Temple's inequality for two bosons and an impurity on a tetrahedron

The bonds ⟨ij⟩ are 1–2, 1–3, 1–4, 2–3, 2–4, 3–4. Two bosons hop with amplitude −t and an impurity with −t′. Two bosons on one site have energy U, and each boson on the impurity's site adds V. Enclose the lowest eigenvalue E₀ for
  (a) t = 1; t′ = 2; U = −8; V = 2
  (b) t = 2; t′ = 4; U = −8; V = 3
  (c) t = 3; t′ = 4; U = 2; V = 1

Bounds on energies and overlaps are rounded outwards (lower ones down, upper ones up). Percentages come from the rounded numbers as printed.

(a) Let ψ depend on the particles' sites, in the order named. No off-diagonal element is positive, so by Perron–Frobenius some ground state is nonnegative and has every symmetry. Up to the site permutations (1 2 3 4) and (1 2), and exchanging the bosons, the amplitudes (with their weights) are ψ₁ on [1,1,1] (4), ψ₂ on [1,1,2] (12), ψ₃ on [1,2,1] (24), ψ₄ on [1,2,3] (24). The weight w counts the configurations that share an amplitude. H is symmetric for the squared norm Σ wψ², and ⟨H⟩ = Σ wψ(Hψ)/Σ wψ². On the amplitudes, H acts as
  (Hψ)₁ = −4ψ₁ − 6ψ₂ − 6ψ₃
  (Hψ)₂ = −2ψ₁ − 12ψ₂ − 2ψ₃ − 4ψ₄
  (Hψ)₃ = −ψ₁ − ψ₂ − 2ψ₃ − 6ψ₄
  (Hψ)₄ = −2ψ₂ − 6ψ₃ − 4ψ₄

Delete row and column 2. What is left maps (1, 1, 1) to (−10, −9, −10), so none of its levels is below the smallest entry-by-entry ratio of the second vector to the first (Barta). By interlacing, the second level of these equations is at least β = −10. Then ⟨(H − E₀)(H − β)⟩ ≥ 0 gives E₀ ≥ ⟨H⟩ − σ²/(β − ⟨H⟩), for a state of variance σ² with ⟨H⟩ < β (Temple), while E₀ ≤ ⟨H⟩.

ψ = (2, 3, 1, 1) has Hψ = (−32, −46, −13, −16), and
  ⟨ψ|ψ⟩ = 16 + 108 + 24 + 24 = 172
  ⟨ψ|Hψ⟩ = −256 − 1656 − 312 − 384 = −2608
  ⟨Hψ|Hψ⟩ = 4096 + 25392 + 4056 + 6144 = 39688
So ⟨H⟩ = −2608/172 = −652/43 ≤ −15.1627 and σ² = 39688/172 − (2608/172)² ≈ 0.8340. In terms of the three sums, Temple's bound is (β⟨ψ|Hψ⟩ − ⟨Hψ|Hψ⟩)/(β⟨ψ|ψ⟩ − ⟨ψ|Hψ⟩), so E₀ ≥ [−10·(−2608) − 39688]/[−10·172 + 2608] = −567/37 ≥ −15.3244.

ψ = (10, 15, 4, 5) has Hψ = (−154, −228, −63, −74), and
  ⟨ψ|ψ⟩ = 400 + 2700 + 384 + 600 = 4084
  ⟨ψ|Hψ⟩ = −6160 − 41040 − 6048 − 8880 = −62128
  ⟨Hψ|Hψ⟩ = 94864 + 623808 + 95256 + 131424 = 945352
So ⟨H⟩ = −62128/4084 ≤ −15.2125 and σ² = 945352/4084 − (62128/4084)² ≈ 0.0557. Then E₀ ≥ [−10·(−62128) − 945352]/[−10·4084 + 62128] ≥ −15.2233. This state's squared overlap with the ground state is at least (β − ⟨H⟩)/(β − E₀) (Eckart), and so by the lower bound at least 0.997.

Hence −15.2233 ≤ E₀ ≤ −15.2125, a gap of 0.15% of the trial energy's depth below the best unsymmetrized configuration (at −8). Numerically (uncertified) E₀ ≈ −15.2160, so the lower bound has 68% of the slack.

(b) Now
  (Hψ)₁ = −2ψ₁ − 12ψ₂ − 12ψ₃
  (Hψ)₂ = −4ψ₁ − 16ψ₂ − 4ψ₃ − 8ψ₄
  (Hψ)₃ = −2ψ₁ − 2ψ₂ − 5ψ₃ − 12ψ₄
  (Hψ)₄ = −4ψ₂ − 12ψ₃ − 8ψ₄

Delete row and column 2. What is left maps (1, 1, 1) to (−14, −19, −20), so β = −20.

ψ = (3, 4, 2, 2) has Hψ = (−78, −100, −48, −56), and
  ⟨ψ|ψ⟩ = 36 + 192 + 96 + 96 = 420
  ⟨ψ|Hψ⟩ = −936 − 4800 − 2304 − 2688 = −10728
  ⟨Hψ|Hψ⟩ = 24336 + 120000 + 55296 + 75264 = 274896
So ⟨H⟩ = −10728/420 = −894/35 ≤ −25.5428 and σ² = 274896/420 − (10728/420)² ≈ 2.0767. Then E₀ ≥ [−20·(−10728) − 274896]/[−20·420 + 10728] = −2514/97 ≥ −25.9176.

ψ = (12, 16, 8, 9) has Hψ = (−312, −408, −204, −232), and
  ⟨ψ|ψ⟩ = 576 + 3072 + 1536 + 1944 = 7128
  ⟨ψ|Hψ⟩ = −14976 − 78336 − 39168 − 50112 = −182592
  ⟨Hψ|Hψ⟩ = 389376 + 1997568 + 998784 + 1291776 = 4677504
So ⟨H⟩ = −182592/7128 = −2536/99 ≤ −25.6161 and σ² = 4677504/7128 − (182592/7128)² ≈ 0.0278. Then E₀ ≥ [−20·(−182592) − 4677504]/[−20·7128 + 182592] ≥ −25.6212. This state's squared overlap with the ground state is at least 0.999.

Hence −25.6212 ≤ E₀ ≤ −25.6161, a gap of 0.029% of the trial energy's depth below the best unsymmetrized configuration (at −8). Numerically E₀ ≈ −25.61712, so the lower bound has 80% of the slack.

(c) Now
  (Hψ)₁ = 4ψ₁ − 12ψ₂ − 18ψ₃
  (Hψ)₂ = −4ψ₁ − 6ψ₂ − 6ψ₃ − 12ψ₄
  (Hψ)₃ = −3ψ₁ − 3ψ₂ − 9ψ₃ − 14ψ₄
  (Hψ)₄ = −6ψ₂ − 14ψ₃ − 10ψ₄

Delete row and column 4. What is left maps (3, 2, 2) to (−48, −36, −33), so β = −18.

ψ = (1, 1, 1, 1) has Hψ = (−26, −28, −29, −30), and
  ⟨ψ|ψ⟩ = 4 + 12 + 24 + 24 = 64
  ⟨ψ|Hψ⟩ = −104 − 336 − 696 − 720 = −1856
  ⟨Hψ|Hψ⟩ = 2704 + 9408 + 20184 + 21600 = 53896
So ⟨H⟩ = −1856/64 = −29 and σ² = 53896/64 − (1856/64)² = 1.125. Then E₀ ≥ [−18·(−1856) − 53896]/[−18·64 + 1856] = −2561/88 ≥ −29.1023.

ψ = (12, 13, 14, 14) has Hψ = (−360, −378, −397, −414), and
  ⟨ψ|ψ⟩ = 576 + 2028 + 4704 + 4704 = 12012
  ⟨ψ|Hψ⟩ = −17280 − 58968 − 133392 − 139104 = −348744
  ⟨Hψ|Hψ⟩ = 518400 + 1714608 + 3782616 + 4113504 = 10129128
So ⟨H⟩ = −348744/12012 = −2642/91 ≤ −29.0329 and σ² = 10129128/12012 − (348744/12012)² ≈ 0.3376. Then E₀ ≥ [−18·(−348744) − 10129128]/[−18·12012 + 348744] ≥ −29.0636. This state's squared overlap with the ground state is at least 0.997.

Hence −29.0636 ≤ E₀ ≤ −29.0329, a gap of 0.11% of the trial energy's depth below the best unsymmetrized configuration (at 0). Numerically E₀ ≈ −29.0424, so the lower bound has 69% of the slack.